Contact wells on a network of wires

A network has the vertices A, B, C, D, E, wires of lengths AB = 2, BC = 1, AD = 2, AE = 2 and CD = 1, and two infinite leads at A and one infinite lead at D. A continuous ψ on it has the energy ∫ψ′² − Σgᵢψ(i)², with g = (1/2, 3, 1, 3/2, −2) at the vertices. Enclose the lowest energy E₀.

Bounds are rounded outwards (lower ones down, upper ones up). Gaps and percentages come from the rounded numbers as printed.

At fixed values v on the wells, the least ∫(ψ′² + κ²ψ²) is κv·Mv. A stretch of length L adds coth κL to M's diagonal at both ends and −1/sinh κL between them, and a half-line adds 1. So E₀ ≥ −κ² exactly when κM − diag g ≥ 0, and as no off-diagonal entry is positive it is enough that κ(Mv)ᵢ ≥ gᵢvᵢ for one positive v. Rational e^κ makes M rational.

κ = ln 7 gives (coth, 1/sinh) = (25/24, 7/24) for L = 1 and (1201/1200, 49/1200) for L = 2. With v = (1, 1, 1, 1, 1),
  (122/25) ln 7 ≥ 1/2, as (Mv)₁ = 2001/400 − 49/1200 − 49/1200 − 49/1200 = 122/25
  (171/100) ln 7 ≥ 3, as (Mv)₂ = −49/1200 + 817/400 − 7/24 = 171/100
  (3/2) ln 7 ≥ 1, as (Mv)₃ = −7/24 + 25/12 − 7/24 = 3/2
  (271/100) ln 7 ≥ 3/2, as (Mv)₄ = −49/1200 − 7/24 + 1217/400 = 271/100
  (24/25) ln 7 ≥ −2, as (Mv)₅ = −49/1200 + 1201/1200 = 24/25
so E₀ ≥ −ln²7 > −3.79.

κ = ln 5 gives (coth, 1/sinh) = (13/12, 5/12) for L = 1 and (313/312, 25/312) for L = 2. With v = (1, 5, 2, 1, 1),
  (347/78) ln 5 ≥ 1/2, as (Mv)₁ = 521/104 − 125/312 − 25/312 − 25/312 = 347/78
  (495/52) ln 5 ≥ 15, as (Mv)₂ = −25/312 + 1085/104 − 5/6 = 495/52
  (11/6) ln 5 ≥ 2, as (Mv)₃ = −25/12 + 13/3 − 5/12 = 11/6
  (113/52) ln 5 ≥ 3/2, as (Mv)₄ = −25/312 − 5/6 + 321/104 = 113/52
  (12/13) ln 5 ≥ −2, as (Mv)₅ = −25/312 + 313/312 = 12/13
so E₀ ≥ −ln²5 > −2.60.

κ = ln(9/2) gives (coth, 1/sinh) = (85/77, 36/77) for L = 1 and (6577/6545, 648/6545) for L = 2. Then v = (0, 3, 1, 0, 0) has Mv = (−1944/6545, 498/85, 62/77, −36/77, 0), and κv·Mv = (1494/85 + 62/77) ln(9/2) < 27 + 1 = Σgv². So E₀ ≤ −ln²(9/2) < −2.26.

So −2.60 ≤ E₀ ≤ −2.26, a gap of 14% of |E₀|. Numerically (uncertified) E₀ ≈ −2.347. On the same scale the lower bounds −3.79 and −2.60 miss it by 61% and 11%, and the upper by 3.7%.